Bounds on Li₂H₂⁶⁺ (cis chain, R = 1.25 bohr) carried over from other molecules

Two electrons move in the continuum around fixed nuclei: Li(1), H(1), H(2) and Li(2) form a chain with bonds R, bond angles of 120° and a dihedral angle of 0°, where R = 1.25. In atomic units Ĥ = h₁ + h₂ + 1/r₁₂, with h = −∇²/2 − 3/r_Li(1) − 1/r_H(1) − 1/r_H(2) − 3/r_Li(2). Energies omit the nuclear repulsion, 1/1.25 + 2·3/1.25 + 2·3/2.165 + 9/2.5 ≈ 11.971. The point group is C2v, with Li(1) at (0, −1.25, 0.27), H(1) at (0, −0.63, −0.81), H(2) at (0, 0.63, −0.81) and Li(2) at (0, 1.25, 0.27). How well do certified results for other charges and sizes bound the energy E of its lowest singlet and triplet, with no new integral?

Bounds are rounded outwards (lower ones down, upper ones up), with L/κ and its weighted sum rounded down and the cost of missing charge up. Percentages come from the printed numbers.

Let another molecule have the certified lower bound L, and fit on some of these centres when enlarged κ times. Scaling gives κT − ΣZ/r + 1/r₁₂ ≥ L/κ with its charges Z, where T is the kinetic energy. Averaging over equivalent placings shares those charges out. From a library of solved molecules of comparable charge and size, a linear program picks some, with weights w that use no more repulsion than Ĥ has (Σw ≤ 1), and leave a share t = 1 − Σwκ ≥ 0 of T. If charges totalling z are missing once w is rounded down, they and tT are bounded like a hydrogenic atom, which costs z²/t for singlets and 5z²/(8t) for triplets. Then E is at least Σ wL/κ less that cost. Each row names a molecule, its charges and the centres that it is put on, and κ is the first two centres' distance here over that in the molecule (rounded up if irrational).

singlets of diatomics | L | κ | Z at Li(1) | Z at H(1) | L/κ | w
Li₂⁴⁺ (3, 3) on Li(1), H(2) | −10.670 | 2.165064/3 ≈ 0.72169 | 1.5 | 1.5 | −14.785 | 0.578
B₂⁸⁺ (5, 5) on Li(1), Li(2) | −29.508 | 2.5/2 = 1.25 | 5 | 0 | −23.607 | 0.264
C₂¹⁰⁺ (6, 6) on Li(1), H(2) | −43.354 | 2.165064/1.5 ≈ 1.44338 | 3 | 3 | −30.037 | 0.044
C₂¹⁰⁺ (6, 6) on Li(1), Li(2) | −43.354 | 2.5/1.5 = 5/3 | 6 | 0 | −26.013 | 0.113
weighted sum |  | 149846831/150000000 | 2.997 | 0.999 | −19.0391 | 0.999

With z = 2·0.003 + 2·0.001 and t = 153169/150000000, E ≥ −19.0391 − 0.0627 = −19.1018.

singlets of up to three centres | L | κ | Z at Li(1) | Z at H(1) | L/κ | w
He₃⁴⁺ (2, 2, 2) on Li(1), H(1), H(2) | −7.411 | 1.25/2 = 0.625 | 1 | 2 | −11.858 | 0.4
Li₃⁷⁺ (3, 3, 3) on Li(1), H(1), H(2) | −16.065 | 1.25/1.5 = 5/6 | 1.5 | 3 | −19.278 | 1/15
Li₂⁴⁺ (3, 3) on Li(1), Li(2) | −10.670 | 2.5/3 = 5/6 | 3 | 0 | −12.804 | 7/30
C₂¹⁰⁺ (6, 6) on Li(1), Li(2) | −43.354 | 2.5/1.5 = 5/3 | 6 | 0 | −26.013 | 0.3
weighted sum |  | 1 | 3 | 1 | −16.8199 | 1

No charge is missing, so E ≥ −16.8199.

singlets of up to four centres | L | κ | Z at Li(1) | Z at H(1) | L/κ | w
He₄⁶⁺ (2, 2, 2, 2) on Li(1), H(1), H(2), Li(2) | −12.237 | 1.25/1.25 = 1 | 2 | 2 | −12.237 | 0.5
Be₂⁶⁺ (4, 4) on Li(1), Li(2) | −18.805 | 2.5/2.5 = 1 | 4 | 0 | −18.805 | 0.5
weighted sum |  | 1 | 3 | 1 | −15.5210 | 1

No charge is missing, so E ≥ −15.5210. From above, the library's best singlet trial function for this shape, that of He₂H₂⁴⁺ (2, 1, 1, 2) on Li(1), H(1), H(2), Li(2), with κ = 5/6, has T ≤ 3.523, 1/r₁₂ ≤ 0.407 and Σ1/r ≥ 2.166 at Li(1)/Li(2) and 1.269 at H(1)/H(2), so E ≤ 3.523/(5/6)² + (0.407 − 6·2.166 − 2·1.269)/(5/6) ≤ −13.079.

triplets of diatomics | L | κ | Z at Li(1) | Z at H(1) | L/κ | w
Li₂⁴⁺ (3, 3) on Li(1), H(2) | −10.670 | 2.165064/3 ≈ 0.72169 | 1.5 | 1.5 | −14.785 | 0.578
B₂⁸⁺ (5, 5) on Li(1), Li(2) | −29.508 | 2.5/2 = 1.25 | 5 | 0 | −23.607 | 0.264
C₂¹⁰⁺ (6, 6) on Li(1), H(2) | −43.352 | 2.165064/1.5 ≈ 1.44338 | 3 | 3 | −30.036 | 0.044
C₂¹⁰⁺ (6, 6) on Li(1), Li(2) | −43.352 | 2.5/1.5 = 5/3 | 6 | 0 | −26.012 | 0.113
weighted sum |  | 149846831/150000000 | 2.997 | 0.999 | −19.0390 | 0.999

With z = 2·0.003 + 2·0.001 and t = 153169/150000000, E ≥ −19.0390 − 0.0392 = −19.0782.

triplets of up to three centres | L | κ | Z at Li(1) | Z at H(1) | L/κ | w
He₃⁴⁺ (2, 2, 2) on Li(1), H(1), H(2) | −7.241 | 1.25/2 = 0.625 | 1 | 2 | −11.586 | 0.4
Li₃⁷⁺ (3, 3, 3) on Li(1), H(1), H(2) | −15.716 | 1.25/1.5 = 5/6 | 1.5 | 3 | −18.860 | 1/15
Li₂⁴⁺ (3, 3) on Li(1), Li(2) | −10.670 | 2.5/3 = 5/6 | 3 | 0 | −12.804 | 7/30
C₂¹⁰⁺ (6, 6) on Li(1), Li(2) | −43.352 | 2.5/1.5 = 5/3 | 6 | 0 | −26.012 | 0.3
weighted sum |  | 1 | 3 | 1 | −16.6830 | 1

No charge is missing, so E ≥ −16.6830.

triplets of up to four centres | L | κ | Z at Li(1) | Z at H(1) | L/κ | w
He₄⁶⁺ (2, 2, 2, 2) on Li(1), H(1), H(2), Li(2) | −11.723 | 1.25/1.25 = 1 | 2 | 2 | −11.723 | 0.5
Be₂⁶⁺ (4, 4) on Li(1), Li(2) | −18.805 | 2.5/2.5 = 1 | 4 | 0 | −18.805 | 0.5
weighted sum |  | 1 | 3 | 1 | −15.2640 | 1

No charge is missing, so E ≥ −15.2640. From above, the library's best triplet trial function for this shape, that of He₂H₂⁴⁺ (2, 1, 1, 2) on Li(1), H(1), H(2), Li(2), with κ = 5/6, has T ≤ 3.801, 1/r₁₂ ≤ 0.369 and Σ1/r ≥ 2.238 at Li(1)/Li(2) and 1.228 at H(1)/H(2), so E ≤ 3.801/(5/6)² + (0.369 − 6·2.238 − 2·1.228)/(5/6) ≤ −13.144.

Solving this system directly shows the losses. In brackets is each bound's distance from the direct upper bound, relative to the ionization energy (the ion's ground energy, from a separate trial function, less this level's upper bound: −7.047 + 13.600 = 6.553 for ¹A₁, −7.047 + 13.594 = 6.547 for ³B₂):

spin | direct enclosure | direct, without electron repulsion | carried lower bounds | carried upper bound
singlet | [−13.6004195, −13.6003941] | −14.100 (7.6%) | −19.1018 (84%), −16.8199 (49%), −15.5210 (29%) | −13.079 (8.0%)
triplet | [−13.5945064, −13.5944605] | −14.019 (6.5%) | −19.0782 (84%), −16.6830 (47%), −15.2640 (26%) | −13.144 (6.9%)